Delsarte–Yudin and Cohn–Woo three-point bounds for 61 particles on the sphere S⁸ with the Yukawa repulsion exp(−2r)/r

N = 61 classical particles lie on the unit sphere in ℝ⁹, and r is the chord between two. The energy E sums exp(−2r)/r over all 1830 pairs, and E₀ is its minimum.

Bounds are rounded outwards (lower ones down, upper ones up). The percentages that pairs and triples leave or close come from the printed bounds, and shares of the slack are rounded so that they add up.

Write exp(−2r)/r as f(t), with t = x·y = 1 − r²/2. The zonal polynomials of S⁸ are P₁ = t, P₂ = (9t² − 1)/8, P₃ = (11t³ − 3t)/8, P₄ = (143t⁴ − 66t² + 3)/80, P₅ = (39t⁵ − 26t³ + 3t)/16, … By the addition theorem, each structure factor S_k = 1 + (2/61) Σ_pairs P_k(t) is a sum of squares. For h = Σ c_k P_k,
E = 1860.5 c₀ − 30.5 h(1) + Σ_pairs (f − h) + 30.5 Σ_(k≥1) c_k S_k,
so E₀ ≥ 1860.5 c₀ − 30.5 h(1) if h ≤ f and c₁, c₂, … ≥ 0.

Where should h touch f? The uniform moments are ⟨t^j⟩ = 0, 1/9, 0, 1/33, 0, … If S₁ to S_m vanished, a particle's 60 partners would have Σ t^j = 61⟨t^j⟩ − 1 = −1, 52/9, −1, 28/33, −1, … up to j = m. Rule m, the Gauss or Radau quadrature for these sums, puts w partners at each root t of a polynomial. As f's derivatives are nonnegative, its Hermite interpolant there is an h ≤ f. Each has c_k ≥ 0, and proves E₀ ≥ 30.5 Σ w f. The last column is the rule's own 1 + Σ w P_(m+1)(t), which no real configuration can make negative. All entries are calculated from the unrounded t and w.
m | polynomial | t (w) | f(t) | lower bound | S_(m+1)
1 | 60t + 1 | −0.017 (60) | 0.04049 | 74.0 | −6.5
2 | (t + 1)(531t − 43) | −1 (5.42), 0.081 (54.58) | 0.009158, 0.04900 | 83.09 | −6.0
3 | 459t² + 72t − 43 | −0.394 (24.14), 0.238 (35.86) | 0.02122, 0.06851 | 90.565 | −0.27
4 | (t + 1)(473t² + 58t − 43) | −1 (0.26), −0.369 (25.13), 0.246 (34.61) | 0.009158, 0.02208, 0.06991 | 90.803 | 1.5
At m = 5, 77t³ + 396t² + 51t − 36 has a root outside (−1, 1). Rule 4 has S₆ = 2.1, S₇ = 0.28, S₈ = 0.85, S₉ = 0.96, S₁₀ = 1.4, and nothing negative up to k = 18, so by duality those degrees add nothing.

For an explicit h of degree 4, round the nodes to −1, −0.35, −0.35, 0.25, 0.25 (doubled where h is tangent). Calculated unrounded and shown to 6 decimals, f's divided differences are
order 0: 0.009158, 0.022755, 0.022755, 0.070494, 0.070494
order 1: 0.020919, 0.036125, 0.079565, 0.162113
order 2: 0.023393, 0.072401, 0.13758
order 3: 0.039206, 0.108631
order 4: 0.05554
h = 0.009158 + 0.020919(t + 1) + 0.023393(t + 1)(t + 0.35) + 0.039206(t + 1)(t + 0.35)² + 0.05554(t + 1)(t + 0.35)²(t − 0.25)
= 0.041366 + 0.08013t + 0.112121t² + 0.119739t³ + 0.05554t⁴
= 0.055507 + 0.112786 P₁ + 0.122449 P₂ + 0.087083 P₃ + 0.031071 P₄.
Here f − h = (t + 1)(t + 0.35)²(t − 0.25)² f⁽⁵⁾(ξ)/120 ≥ 0, h(1) = 0.408896 and E₀ ≥ 90.79.

Could real particles follow rule 4? Call its shells A, B, C. The polynomials ℓ_a = Σ ℓ_ak P_k that are 1 on shell a and 0 on the others are 0.0257 + 0.1559 P₁ + 1.1302 P₂, 0.3483 − 1.9408 P₁ − 2.2892 P₂, 0.626 + 1.7849 P₁ + 1.159 P₂. Sums of their products would be uniform averages, so a pair in shell c, at t, would carry 61 Σ ℓ_ak ℓ_bk P_k(t)/n_k − ℓ_a(1)δ_bc − ℓ_b(1)δ_ac triangles with the other sides a and b, where n_k = 1, 9, 44 counts harmonics. The table uses the unrounded t and ℓ, and takes each triangle on one of its sides.
ab on c | Gram determinant | count
AA on A | −4 | −0.977
AB on A | −1.874 | 2.892
AC on A | −0.568 | −2.659
BB on A | −0.545 | −10.864
BC on A | −0.015 | 33.103
CC on A | −0.243 | 4.171
BB on B | 0.491 | 5.949
BC on B | 0.734 | 18.292
CC on B | 0.698 | 15.987
CC on C | 0.848 | 21.977
The count is negative for AA on A, AC on A and BB on A. The count is positive, although a negative determinant forbids the triangle, for AB on A, BC on A and CC on A.

For three distinct particles x, y, z let u = x·y, v = x·z, p = y·z − uv and q = (1 − u²)(1 − v²). The zonal polynomials of the azimuths about x become Q₀ = 1, Q₁ = p, Q₂ = (8p² − q)/7, Q₃ = (10p³ − 3pq)/7, Q₄ = (40p⁴ − 20p²q + q²)/21, Q₅ = (56p⁵ − 40p³q + 5pq²)/21, … Averaged over triples, M_k[i, j] = 59⟨u^i v^j Q_k⟩ + ⟨u^(i+j) (1 − u²)^k⟩ is positive semidefinite, by the same addition theorem, and the Gram determinant requires q ≥ p². A semidefinite program adds this up to total degree D, and interval arithmetic verifies its bound.
D | moments | nearest shells t (w) with w > 0.06, uncertified | lower bound | seconds
8 | 40 | −1 (0.2), −0.78 (0.1), −0.37 (25.1), 0.25 (34.6) | 90.834 | 0.6
10 | 66 | −0.81 (0.5), −0.37 (22.7), −0.2 (2.7), 0.25 (34) | 90.872 | 1.8
12 | 101 | −0.89 (0.1), −0.5 (7.3), −0.3 (18.6), 0.09 (1.5), 0.26 (32.4) | 90.905 | 7.3
14 | 146 | …, −0.54 (3.9), −0.35 (19.4), −0.15 (2.8), 0.18 (7.3), 0.27 (26.5) | 90.919 | 13
16 | 203 | …, −0.4 (8.3), −0.28 (13), 0.07 (1.5), 0.25 (30.1), 0.32 (2.5) | 90.922 | 44

The best of 1000 numerical descents has, numerically, 19 kinds of site, with t from −0.729 to 0.456. Its verified energy gives 90.922 ≤ E₀ ≤ 91.249. Random positions average 108.35, so the correlation energy (the amount that the upper bound saves) is 17.10. Pairs alone leave 2.6% of the correlation energy. Triples close 7.0% of that at D = 8, 15.5% at D = 10, 22.9% at D = 12, 26.0% at D = 14 and 26.7% at D = 16, leaving 1.9%.

At D = 12 the gain over pairs (uncertified) falls to 35% without M₁, 50% without M₂ and 29% without M₃. It stays above 95% without any one of q ≥ p², M₀, M₄ and M₅. These tests don't cover the other constraints. At D = 16, S₁ to S₆ are 0, 0.00023, 0, 0.020, 1.6, 1.8 in the relaxed optimum (where 0 means under 10⁻⁴) and 2.8×10⁻⁷, 0.00085, 0.017, 0.11, 1.7, 1.5 in the trial. On the trial, the certificate's slack comes from M₃ (29%), penalized triangles (25%), M₂ (22%), M₄ (10%), M₁ (8%), M₀ (6%) and smaller terms (under 1%). No pair's slack can exceed the gap, so interval bounds on it show that a ground state has every r ≥ 0.27.